Barta bounds for the 1sσ level of PO²²⁺ at R = 0.4

An electron in ℝ³ has H = −½Δ − 15/r_A − 8/r_B in atomic units, with A and B fixed 0.4 apart. With ξ = (r_A+r_B)/0.4 and η = (r_B−r_A)/0.4, 1sσ is f(ξ)g(η), where f has no node and g has no node. We enclose its energy E without any integral.

Bounds are rounded outwards (lower ones down, upper ones up). Gaps come from the printed bounds.

The atomic ψ = exp(−15r_A) has Hψ/ψ = −225/2 − 8/r_B, which has no floor. With both cusps, exp(−15r_A − 8r_B) has Hψ/ψ = −289/2 − 120cos θ, where AB subtends θ at the electron, so −529/2 ≤ E ≤ −49/2.

For E = −(25/2)p², 2r_Ar_B(H−E) acts on fg as the sum of
X = −(ξ²−1)∂² − 2ξ∂ + p²(ξ²−1) − 9.2ξ and Y = −(1−η²)∂² + 2η∂ + p²(1−η²) − 2.8η.
X's lowest eigenvalue α and Y's lowest β grow with p and cancel at 1sσ, so α + β ≥ 0 at some p proves E ≥ −(25/2)p². By Barta's inequality they lie within the ranges of Xf/f and Yg/g for positive trial functions.

From below, take p = 3.28, t = (ξ−1)/(ξ+1) in [0,1), and f = (ξ+1)^(0.41) e^(−3.28ξ)h(t). Then Xf/f has the term (6.56×1.41 − 9.2)ξ ≥ 0.0496, and the rest is −3.0996 − 0.1681t − [t(1−t)²h″ + (1 − 14.3t + 0.18t²)h′]/h. Put h = exp(∫v dt) with v = 0.01. That makes the rest
−3.1096 − 0.0252t − 0.0016t² − 0.0001t³,
which runs from −3.1096 at t = 0 to −3.1365 at 1. Adding the ξ term's 0.0496, α ≥ −3.087.
Put g = exp(∫v dη) with v = 2.13 + 1.55η − 0.73η². Then Yg/g = 10.7584 − 2.8η − 10.7584η² − (1−η²)(6.0869 + 5.143η − 0.7073η² − 2.263η³ + 0.5329η⁴) + 2η(2.13 + 1.55η − 0.73η²)
= 4.6715 − 3.683η − 0.8642η² + 5.946η³ − 1.2402η⁴ − 2.263η⁵ + 0.5329η⁶,
whose turning and end values are 3.1000 at η = −1, 5.6202 at −0.41, 3.0939 at 0.71, 3.1250 at 0.91 and 3.1000 at 1. So β ≥ 3.093, α + β ≥ 0.006, and E ≥ −(25/2)(3.28)² ≥ −134.5. Here and below, coefficients are shown rounded, but each step and value uses the exact ones.

From above, take p = 3.25, and f = (ξ+1)^(0.41) e^(−3.25ξ)h(t). Then Xf/f has the term (6.5×1.41 − 9.2)ξ ≤ −0.035, and the rest is −3.075 − 0.1681t − [t(1−t)²h″ + (1 − 14.18t + 0.18t²)h′]/h. Put h = exp(∫v dt) with v = 0.01. That makes the rest
−3.085 − 0.0264t − 0.0016t² − 0.0001t³,
which runs from −3.0850 at t = 0 to −3.1131 at 1. Adding the ξ term's −0.035, α ≤ −3.120.
Put g = exp(∫v dη) with v = 2.68 + 0.38η − 0.12η². Then Yg/g = 10.5625 − 2.8η − 10.5625η² − (1−η²)(7.5624 + 1.7968η − 0.4988η² − 0.0912η³ + 0.0144η⁴) + 2η(2.68 + 0.38η − 0.12η²)
= 3.0001 + 0.7632η − 1.7413η² + 1.648η³ − 0.5132η⁴ − 0.0912η⁵ + 0.0144η⁶,
whose turning and end values are −1.5600 at η = −1, 3.1185 at 0.43 and 3.0800 at 1. So β ≤ 3.119, α + β ≤ −0.001, and E ≤ −(25/2)(3.25)² ≤ −132.03.

At p = 3.28, α's floor −3.087 becomes −3.22 without the coefficient 0.01. At p = 3.28, β's floor 3.093 becomes −1.16 without the coefficient 2.13, 0.00 without the coefficient 1.55 and 1.64 without the coefficient −0.73. Without (ξ+1)^(0.41), Xf/f would fall like −2.64ξ and give no bound.

Tuning p and the polynomials in the two exponents, of the listed degrees in t and η, gives these bounds on E. It starts from a fit to the finite-difference results below. The slack is how far the floors lie under α and β at the true p.
degrees | lower | upper | gap/(−E) | slack under α, β | time
0, 0 | −438 | −65 | 281% | 0.2, 6 | 3 ms
0, 1 | −265 | −131 | 101% | 0.2, 3 | 30 ms
1, 2 | −140.2 | −132.4 | 5.9% | 0.0001, 0.4 | 60 ms
1, 3 | −133.7 | −132.5 | 0.90% | 0.0001, 0.05 | 60 ms
2, 4 | −132.79 | −132.61 | 0.14% | <10⁻⁶, 0.008 | 80 ms
3, 6 | −132.648 | −132.635 | 0.0098% | <10⁻⁶, 0.0006 | 0.2 s
4, 8 | −132.6448 | −132.6371 | 0.0058% | <10⁻⁶, 0.0003 | 0.3 s

Finite differences, uncertified, give E ≈ −132.640 and α = −β ≈ −3.109. At degree 3, the best Yg/g touches its floor at −1.00 (weight 0.01), 0.71 (weight 0.57) and 1.00 (weight 0.42), the weights being the Lagrange multipliers of the search for the highest floor. As a distribution these have ⟨η⟩ = 0.81 and ⟨η²⟩ = 0.72, against the true 0.83 and 0.71.